# Onsager's bound, improved by the squares of the random-phase approximation: 6 electrons in 6 orbitals of the anion [CH-]=C1N=N1 with its C2–N4 bond stretched to 1.70 Å

The anion C₂HN₂⁻ (SMILES [CH-]=C1N=N1, with its heavy atoms numbered from the left), with its C2–N4 bond stretched from 1.35 to 1.70 Å. It lies in the xy plane. Bond lengths in Å: C1–C2 1.27; N3–N4 1.30. We keep 6 electrons in 6 delocalized RHF/6-31G* orbitals, named by their main parts, and freeze the other 22. Filled in the mean field: 1 = πz(N3–N4) + πz(C1–C2), 2 = p(C2) − p(N4), 3 = πz(N3–N4) − πz(C1–C2). Empty: 4 = πz*(N3–N4), 5 = πz*(C1–C2), 6 = σ*(C1–C2–N4).

H = Σ h_pq E_pq + ½ Σ (pq|rs) (E_pq E_rs − δ_qr E_ps), where E_pq = a†_p↑ a_q↑ + a†_p↓ a_q↓. It is defined by these rounded integrals, in millihartree, with h_pq = h_qp and (pq|rs) = (qp|rs) = (rs|pq). Any others are zero.
h11 = −2167, h22 = −2295, h33 = −1718, h44 = −1920, h55 = −1384, h66 = −1746, h13 = −117, h14 = 81, h15 = 105, h26 = −41, h34 = 171, h35 = −209, h45 = −114
(11|11) = 448, (11|22) = 399, (11|33) = 337, (11|44) = 436, (11|55) = 347, (11|66) = 388, (22|22) = 621, (22|33) = 316, (22|44) = 495, (22|55) = 296, (22|66) = 450, (33|33) = 390, (33|44) = 315, (33|55) = 411, (33|66) = 391, (44|44) = 537, (44|55) = 297, (44|66) = 372, (55|55) = 470, (55|66) = 427, (66|66) = 557
(12|12) = 12, (13|13) = 81, (14|14) = 107, (15|15) = 51, (16|16) = 10, (23|23) = 5, (24|24) = 21, (25|25) = 4, (26|26) = 96, (34|34) = 53, (35|35) = 104, (36|36) = 11, (45|45) = 48, (46|46) = 8, (56|56) = 20
(11|13) = 51, (11|14) = 43, (11|15) = 2, (11|26) = 4, (11|34) = −11, (11|35) = 79, (11|45) = 51, (22|13) = 58, (22|14) = −82, (22|15) = −28, (22|26) = 97, (22|34) = −84, (22|35) = 44, (22|45) = 39, (33|13) = −46, (33|14) = 4, (33|15) = −19, (33|26) = −34, (33|34) = 12, (33|45) = −28, (44|13) = 93, (44|14) = −38, (44|15) = 12, (44|26) = 81, (44|34) = −63, (44|35) = 48, (44|45) = 68, (55|13) = −66, (55|14) = 32, (55|15) = −23, (55|26) = −64, (55|34) = 32, (55|45) = −43, (66|13) = −38, (66|14) = −7, (66|15) = −59, (66|26) = −52, (66|34) = −24, (66|35) = 59, (66|45) = −15
(12|16) = −1, (12|23) = 4, (12|24) = −13, (12|25) = −5, (12|36) = 7, (12|46) = −8, (12|56) = 5, (13|14) = 1, (13|15) = 35, (13|26) = 51, (13|34) = −19, (13|35) = 19, (13|45) = 54, (14|15) = 24, (14|26) = −50, (14|34) = 58, (14|35) = 40, (14|45) = 20, (15|26) = 17, (15|34) = 26, (15|35) = −30, (15|45) = 21, (16|23) = 4, (16|24) = −5, (16|25) = 3, (16|36) = −6, (16|46) = −1, (16|56) = −10, (23|24) = −8, (23|25) = 1, (23|36) = −2, (23|46) = −4, (23|56) = −4, (24|25) = 4, (24|36) = −5, (24|46) = 11, (25|36) = −5, (25|46) = 3, (25|56) = −7, (26|34) = −38, (26|35) = −15, (26|45) = 26, (34|35) = −18, (34|45) = −9, (35|45) = 37, (36|46) = −4, (36|56) = 8, (46|56) = −4

Proved bounds are rounded outwards, the gaps between them come from the printed numbers, and a number after “at most” is rounded up. Means, estimates and other approximate numbers below are rounded one at a time, so a list of them can miss its exact total in the last digit, and one that shows as zero may just be small. The bounds and gains that are used to compare choices come from unrounded coefficients, so a proof with rounded ones can differ from them. Choices that are combined are tuned again together, so their gains do not simply add.

The aim is to bound the lowest energy E of 6 electrons from below, by writing H as nonnegative operators plus a one-electron operator. Write E12 for E_pq with p = 1 and q = 2, n1 = E11, T12 = E12 + E21 and |A|² = A†A.

## The repulsion as a sum of squares

Measure the densities from their mean-field values: δn1 = n1 − 2, δn2 = n2 − 2, δn3 = n3 − 2, δn4 = n4, δn5 = n5 and δn6 = n6. Let X_pq be δn_p for p = q and T_pq for p < q, and W = ½ Σ (pq|rs) X_pq X_rs, summed over p ≤ q and r ≤ s. Then H − W = Σ h_pq E_pq + J − S. Here J is the mean field's Hartree potential less its Hartree energy, and S = ½ Σ (pr|rq) E_pq is the self-interaction:
J = −7126 + 2368 n1 + 2672 n2 + 2086 n3 + 2492 n4 + 2108 n5 + 2458 n6 + 126 T13 − 70 T14 − 90 T15 + 134 T26 − 166 T34 + 246 T35 + 124 T45
S = 354.5 n1 + 379.5 n2 + 322 n3 + 387 n4 + 348.5 n5 + 351 n6 + 15.5 T13 − 3.5 T14 + 1.5 T15 + 23 T26 − 12.5 T34 + 17.5 T35 + 15.5 T45

With exact Coulomb integrals W would be a sum of squares, but with these rounded ones, completing squares in the order δn1, δn2, δn3, δn4, δn5, δn6, T12, T13, T14, T15, T16, T23, T24, T25 gives the last of them the weight −0.25. A numerical search for a cheap repair leads us to add T23² to W, and take it off again with T23² ≤ 8 − 2 n2 − 2 n3. This holds because T_pq² is at most 0, 1, 4, 1 and 0 when orbitals p and q hold 0, 1, 2, 3 and 4 electrons.

Completing the square in each X in turn (a Cholesky factorization) writes W as a sum of squares of Hermitian operators, whose weights are all positive: δn1 224, δn2 133, δn3 68, δn4 34, δn5 15, δn6 42, T12 6.0, T13 4.2, T14 12, T15 2.8, T16 5.0, T23 1.9, T24 1.5, T25 0.25, T26 5.6, T34 0.35, T35 2.7, T36 1.0, T45 0.24, T46 0.90, T56 0.32. Dropping W, as Onsager did, leaves
H ≥ −7134 − 153.5 n1 − 0.5 n2 + 48 n3 + 185 n4 + 375.5 n5 + 361 n6 − 6.5 T13 + 14.5 T14 + 13.5 T15 + 70 T26 + 17.5 T34 + 19.5 T35 − 5.5 T45
A one-electron operator is least when the lowest eigenvectors of its matrix are filled with two electrons each. Its eigenvalues, rounded down, are −154.8, −13.6, 44.9, 187.7, 374 and 377, so E ≥ −7134 − 2·154.8 − 2·13.6 + 2·44.9 = −7381. Here and below, weights and slacks are shown rounded, but the weights' signs and the bounds on the eigenvalues were checked in exact arithmetic.

## A trial state

H is small enough to diagonalize numerically, so we use the ground state and its energy to choose a short trial state, allowing up to seven configurations and 26 determinants in all. For an upper bound, mix these configurations, where |↑2↓200⟩ means a†_1↑ a†_2↑ a†_2↓ a†_3↓ a†_4↑ a†_4↓ acting on the vacuum, and so on:
φ1 = |222000⟩
φ2 = |220020⟩
φ3 = |022200⟩
φ4 = |↑2↓200⟩ − |↓2↑200⟩
φ5 = |202002⟩
φ6 = |↑2↑↓↓0⟩ + |↑2↓↑↓0⟩ − 2|↑2↓↓↑0⟩ − 2|↓2↑↑↓0⟩ + |↓2↑↓↑0⟩ + |↓2↓↑↑0⟩
φ7 = |220200⟩
The determinant |222000⟩ has the energy −2·2167 − 2·2295 − 2·1718 + 448 + 621 + 390 + 4·399 + 4·337 + 4·316 − 2·12 − 2·81 − 2·5 = −6889. By the Slater–Condon rules, the lower triangle of ⟨φi|H + 6889|φj⟩ is
φ1: 0
φ2: 104, 770
φ3: 107, 0, 917
φ4: −116, 0, 154, 1686
φ5: 96, 0, 0, 0, 1282
φ6: −240, 84, 84, 162, 0, 10920
φ7: 53, 48, 81, 348, 0, 324, 771
Take ψ = 200 φ1 − 25 φ2 − 24 φ3 + 18 φ4 − 14 φ5 + 5 φ6 − 19 φ7. Then ⟨ψ|H + 6889|ψ⟩ = −2289667 and ⟨ψ|ψ⟩ = 42706, so E ≤ −6889 − 2289667/42706 ≤ −6942.6.

## Where the slack is

Dropping W treats every X as if it could stay at zero. But in |222000⟩ a transition density T_ia, from an orbital i to an emptier orbital a, has ⟨T_ia²⟩ = n_i − n_a, so the loss should be near ½ Σ (n_i − n_a)(ia|ia) = 107 + 51 + 10 + 21 + 4 + 96 + 53 + 104 + 11 = 457. The bounds are in fact about 438.4 apart, of which ⟨W⟩ in ψ is 366.7, and 71.6 is the one-electron operator's mean in ψ above its minimum. Making W positive costs 0.1.

## Squares that nearly vanish on the ground state

The de-excitation E_ia gives zero on the mean-field state, so a square built around it wastes little. With a little T_ia added, w E_ia + c T_ia = (w + c) E_ia + c E_ai has the form of an annihilation operator of the random-phase approximation. For any C = Σ c_pq X_pq and w > 0,
|w E_ia + C|²/w = w E_ai E_ia + ½ (T_ia C + C T_ia) + C²/w + ½ [E_ai − E_ia, C].
The two middle terms come out of W. The commutator is a one-electron operator, by [E_pq, E_rs] = δ_qr E_ps − δ_ps E_rq. The first term has to be paid for by the gap between the two orbitals' levels, which are the coefficients of n_i and n_a in the bound on H above. The operator E_ai E_ia is at most 2, and vanishes if a is empty or i is full, so for any split w = u + v with u, v ≥ 0,
2u (2 − n_i) + 2v n_a − w E_ai E_ia ≥ 0.
Subtracting this from H raises level i by 2u and lowers level a by 2v. For an estimate take C = c T_ia alone. It uses up the term ½ K T_ia² of W, where K = (ia|ia), when c + c²/w = K/2, and its commutator c (n_a − n_i) then gains c for each electron that i has more than a. The levels meet when 2w + 2c reaches their gap Δ, which gives c = KΔ/(2K + 2Δ).

| excitation i → a | K | Δ | c | w | estimated gain |
| --- | --- | --- | --- | --- | --- |
| 1 → 4 | 107 | 338.5 | 40.7 | 129 | 81 |
| 1 → 5 | 51 | 529 | 23.3 | 241 | 47 |
| 1 → 6 | 10 | 514.5 | 5 | 252 | 10 |
| 2 → 4 | 21 | 185.5 | 9.4 | 83 | 19 |
| 2 → 5 | 4 | 376 | 2 | 186 | 4 |
| 2 → 6 | 96 | 361.5 | 38 | 143 | 76 |
| 3 → 4 | 53 | 137 | 19.1 | 49 | 38 |
| 3 → 5 | 104 | 327.5 | 39.5 | 124 | 79 |
| 3 → 6 | 11 | 313 | 5.3 | 151 | 11 |

Excitations that share an orbital have to share its distance from the Fermi level, so begin with the best set that share none, leaving out any that gains under a tenth as much as the largest. That is 1 → 4, 2 → 6 and 3 → 5, for an estimated gain of 236. Once T_ia² is used up, W can stay positive only if its other terms with T_ia go too. So each further X_pq enters C with about (ia|pq)/(1 + 2c/w), less whatever any other squares already take of that coupling. Since all the levels have to fit around one Fermi level, we take w and its split into u and v from a numerical optimization of every coefficient, and then tune them to suit this rule for C.

For 1 → 4 take u = 110 and v = 0:
440 − 220 n1 − 110 E41E14 ≥ 0
|110 E14 + C14|²/110 ≥ 0, with C14 = 37.6 T14 + 21.4 δn1 − 44.4 δn2 − 0.9 δn3 − 19 δn4 + 13.5 δn5 − 13.8 δn6 + 4.3 T13 + 18.8 T15 − 15.5 T26 + 33.5 T34 + 13.3 T35 + 12.3 T45
½ [E41 − E14, C14] = −37.6 n1 + 37.6 n4 − 16.75 T13 + 20.2 T14 − 6.15 T15 + 2.15 T34 + 9.4 T45

For 2 → 6 take u = 35 and v = 63:
140 − 70 n2 + 126 n6 − 98 E62E26 ≥ 0
|98 E26 + C26|²/98 ≥ 0, with C26 = 33.9 T26 + 7.6 δn1 + 51.2 δn2 − 20.3 δn3 + 45.9 δn4 − 35.7 δn5 − 31.7 δn6 + 31.3 T13 − 13.8 T14 + 12.4 T15 − 17.5 T34 − 3.6 T35 + 18.2 T45
½ [E62 − E26, C26] = −33.9 n2 + 33.9 n6 + 41.45 T26

For 3 → 5 take u = 0 and v = 70:
140 n5 − 70 E53E35 ≥ 0
|70 E35 + C35|²/70 ≥ 0, with C35 = 33.8 T35 + 37.8 δn1 + 29.7 δn2 − 0.7 δn3 + 28.5 δn4 − 3 δn5 + 30.5 δn6 + 10.3 T13 + 8.4 T14 − 17.1 T15 − 2.6 T26 − 13.9 T34 + 18 T45
½ [E53 − E35, C35] = −33.8 n3 + 33.8 n5 + 8.55 T13 + 5.15 T15 − 9 T34 + 1.15 T35 − 6.95 T45

Subtract all these nonnegative operators from H. An exact Cholesky factorization confirms that what remains of W is still a sum of squares. Its terms in the T_ia² are roughly
0.096 T14² + 17 T15² + 5.0 T16² + 11 T24² + 2.0 T25² + 0.093 T26² + 10 T34² + 0.14 T35² + 5.5 T36²
Dropping it leaves
H ≥ −7714 + 104.1 n1 + 103.4 n2 + 81.8 n3 + 147.4 n4 + 201.7 n5 + 201.1 n6 + 1.7 T13 − 5.7 T14 + 14.5 T15 + 28.55 T26 + 24.35 T34 + 18.35 T35 − 7.95 T45
Its eigenvalues, rounded down, are 70.6, 95.6, 101.6, 155.7, 206.9 and 208.8, so E ≥ −7714 + 2·70.6 + 2·95.6 + 2·101.6 = −7178.4.

The lower bound is at most 235.8 below the upper bound. Evaluating each nonnegative part in ψ shows where that slack lies.

| part | slack |
| --- | --- |
| the bound on E41E14 | 5.0 |
| the square for 1 → 4 | 22.0 |
| the bound on E62E26 | 0.9 |
| the square for 2 → 6 | 25.2 |
| the bound on E53E35 | 2.3 |
| the square for 3 → 5 | 26.7 |
| making W positive | 0.1 |
| what remains of W | 101.5 |
| the one-electron part | 52.2 |
| rounding of the total and of the rows above | −0.1 |

## What to add next

- A square for another excitation takes its exchange integral out of W, but competes for the same gaps.
- The bound on E_ai E_ia is loose when both electrons have moved from i to a. Squares of pair operators can put that slack to use. A plain square leaves a loss of K − 2c = K²/(K + Δ), which is roughly twice the pair's true correlation energy, so they should win back about half of that.
- Any sum q of the δn is an integer, so q(q + 1) ≥ 0 and q(q − 1) ≥ 0. Subtracting a multiple of the first spends some of W to lower those orbitals' levels, and of the second to raise them, which can leave more room for u and v.
- A leftover term in T_ia lets the one-electron part mix i and a without paying any repulsion. Centring the squares on another density adds that density's potential, which can cancel the term.

With every coefficient optimized numerically, the inequalities used so far would give about −7169.5. The table has a selection of candidates. Of the other excitations, we try only the five with the largest estimated gains. The last column is how much each candidate would add to that, optimized in the same way (computed, not proved).

| candidate | evidence | gain |
| --- | --- | --- |
| a square for 1 → 5 | what remains of W's T15² term is 32 in ψ, and level 5 is now 98 above level 1 | 31.3 |
| a square for 1 → 6 | what remains of W's T16² term is 10 in ψ, and level 6 is now 97 above level 1 | 7.6 |
| a square for 2 → 4 | what remains of W's T24² term is 20 in ψ, and level 4 is now 44 above level 2 | 4.7 |
| a square for 3 → 4 | what remains of W's T34² term is 16 in ψ, and level 4 is now 66 above level 3 | 25.4 |
| a square for 3 → 6 | what remains of W's T36² term is 11 in ψ, and level 6 is now 119 above level 3 | 4.7 |
| pair squares for 1 → 4 | ½ K²/(K + Δ) ≈ 12.8 | 6.9 |
| pair squares for 2 → 6 | ½ K²/(K + Δ) ≈ 10.1 | 17.3 |
| pair squares for 3 → 5 | ½ K²/(K + Δ) ≈ 12.5 | 8.1 |
| a downward shift of level 1 | now at 104 | 0.1 |
| an upward shift of level 4 | now at 147 | 0.5 |
| new centres | T34 has the coefficient 24, and level 4 is now 66 above level 3 | 32.7 |

Go through the best candidates in order of gain, keeping each that still adds enough to those already kept, up to three now and two more in a second and last round. What counts as enough is set afresh in each round, from its best gain and the distance to the upper bound. Take new centres, a square for 1 → 5 and a square for 3 → 4, for a bound of about −7087.8.

After that the others would add: a square for 1 → 6, 5.5; a square for 2 → 4, 9.2; a square for 3 → 6, 5.6; pair squares for 1 → 4, 6.7; pair squares for 2 → 6, 7.4; pair squares for 3 → 5, 7.7; a downward shift of level 1, 0.6; an upward shift of level 4, 0.9. None of these is much more than a tenth of the distance to the upper bound, so stop there.

## The improved proof

Start again from Onsager's form of H, with new weights and with operators D in place of the C. The weights are found as before, and the D follow the same rule as the C. With that rule and the rounding, the proof can fall short of the optimized bound.

For 1 → 4 take u = 91 and v = 0:
364 − 182 n1 − 91 E41E14 ≥ 0
|91 E14 + D14|²/91 ≥ 0, with D14 = 34.3 T14 + 20 δn1 − 35 δn2 − δn3 − 15 δn4 + 12 δn5 − 8 δn6 + 3 T13 + 10.8 T15 − 11.6 T26 + 24.4 T34 + 12.3 T35 + 11 T45
½ [E41 − E14, D14] = −34.3 n1 + 34.3 n4 − 12.2 T13 + 17.5 T14 − 5.5 T15 + 1.5 T34 + 5.4 T45

For 2 → 6 take u = 40 and v = 107:
160 − 80 n2 + 214 n6 − 147 E62E26 ≥ 0
|147 E26 + D26|²/147 ≥ 0, with D26 = 36.6 T26 + 6 δn1 + 57 δn2 − 21 δn3 + 48 δn4 − 38 δn5 − 34 δn6 + 32 T13 − 18.7 T14 + 10.1 T15 − 18.7 T34 − 4.7 T35 + 18 T45
½ [E62 − E26, D26] = −36.6 n2 + 36.6 n6 + 45.5 T26

For 3 → 5 take u = 0 and v = 79:
158 n5 − 79 E53E35 ≥ 0
|79 E35 + D35|²/79 ≥ 0, with D35 = 34 T35 + 40 δn1 + 27 δn2 − δn3 + 29 δn4 − 4 δn5 + 27 δn6 + 13 T13 + 10.7 T14 − 11.3 T15 − 2.5 T26 − 9.9 T34 + 20 T45
½ [E53 − E35, D35] = −34 n3 + 34 n5 + 5.65 T13 + 6.5 T15 − 10 T34 + 1.5 T35 − 4.95 T45

For 1 → 5 take u = 22 and v = 19:
88 − 44 n1 + 38 n5 − 41 E51E15 ≥ 0
|41 E15 + D15|²/41 ≥ 0, with D15 = 15.1 T15 + 6 δn1 − 7 δn2 − 10 δn3 + 14 δn4 − 15 δn5 − 24 δn6 + 21 T13 + 4.9 T14 + 2.8 T26 + 7.1 T34 − 5.9 T35 + 13 T45
½ [E51 − E15, D15] = −15.1 n1 + 15.1 n5 + 2.95 T13 − 6.5 T14 + 10.5 T15 + 10.5 T35 + 2.45 T45

For 3 → 4 take u = 13 and v = 9:
52 − 26 n3 + 18 n4 − 22 E43E34 ≥ 0
|22 E34 + D34|²/22 ≥ 0, with D34 = 10 T34 − 6 δn1 − 22 δn2 + 5 δn3 − 21 δn4 + 10 δn5 − 7 δn6 − 9 T13 + 5.9 T14 + 3.8 T15 − 2.8 T26 − 2.8 T35 − 5 T45
½ [E43 − E34, D34] = −10 n3 + 10 n4 − 2.95 T13 − 4.5 T14 + 13 T34 + 2.5 T35 − 1.4 T45

To recentre, replace each X by X − x in the D and in what remains of W, and each E_ia in its square by E_ia − x_ia/2. These squares stay nonnegative, and the commutators don't change. The x are tuned numerically along with the weights, and x_ia tends to have the opposite sign to the leftover coefficient of T_ia:
−0.06 for δn1, −0.06 for δn2, −0.14 for δn3, 0.14 for δn4, 0.1 for δn5, 0.06 for δn6, −0.04 for T13, −0.04 for T14, −0.02 for T15, −0.22 for T26, −0.18 for T34, −0.14 for T35, 0.22 for T45
The old squares minus the new ones is linear in the X, and joins the one-electron part. It is Σ (pq|rs) x_pq (X_rs − ½ x_rs) + ½ Σ w x_ia (T_ia − ½ x_ia). That comes to
−110.7175 + 18.48 n1 + 18.18 n2 + 16.1 n3 + 26.56 n4 + 18.76 n5 + 30.36 n6 + 1.48 T13 − 8.02 T14 − 3.33 T15 − 22.49 T26 − 7.74 T34 − 4.29 T35 + 0.74 T45

Subtract all these nonnegative operators from H. An exact Cholesky factorization confirms that what remains of W is still a sum of squares. Its terms in the T_ia² are roughly
0.28 T14² + 0.59 T15² + 5.0 T16² + 11 T24² + 2.0 T25² + 0.18 T26² + 0.56 T34² + 0.35 T35² + 5.5 T36²
Dropping it leaves
H ≥ −7908.7175 + 140.38 n1 + 134.28 n2 + 134.1 n3 + 149.26 n4 + 149.16 n5 + 140.76 n6 + 1.53 T13 − 0.02 T14 − 1.33 T15 + 2.01 T26 + 5.26 T34 + 0.71 T35 − 6.26 T45
Its eigenvalues, rounded down, are 131.7, 133.7, 140.5, 141.3, 144.5 and 156, so E ≥ −7908.7175 + 2·131.7 + 2·133.7 + 2·140.5 = −7096.9175.

The lower bound is at most 154.4 below the upper bound. Evaluating each nonnegative part in ψ shows where that slack lies.

| part | slack |
| --- | --- |
| the bound on E41E14 | 4.2 |
| the square for 1 → 4 | 15.6 |
| the bound on E62E26 | 1.3 |
| the square for 2 → 6 | 19.9 |
| the bound on E53E35 | 2.6 |
| the square for 3 → 5 | 16.9 |
| the bound on E51E15 | 3.5 |
| the square for 1 → 5 | 15.6 |
| the bound on E43E34 | 2.5 |
| the square for 3 → 4 | 9.1 |
| making W positive | 0.1 |
| what remains of W | 56.1 |
| the one-electron part | 7.0 |

## Result

So, rounding outwards, −7097.0 ≤ E ≤ −6942.6 is proved for this Hamiltonian. The window is 154.4 millihartree wide, against the 53.6 by which the upper bound lies below the mean-field determinant. Diagonalizing in floating point gives E ≈ −6968.5, which isn't part of the proof.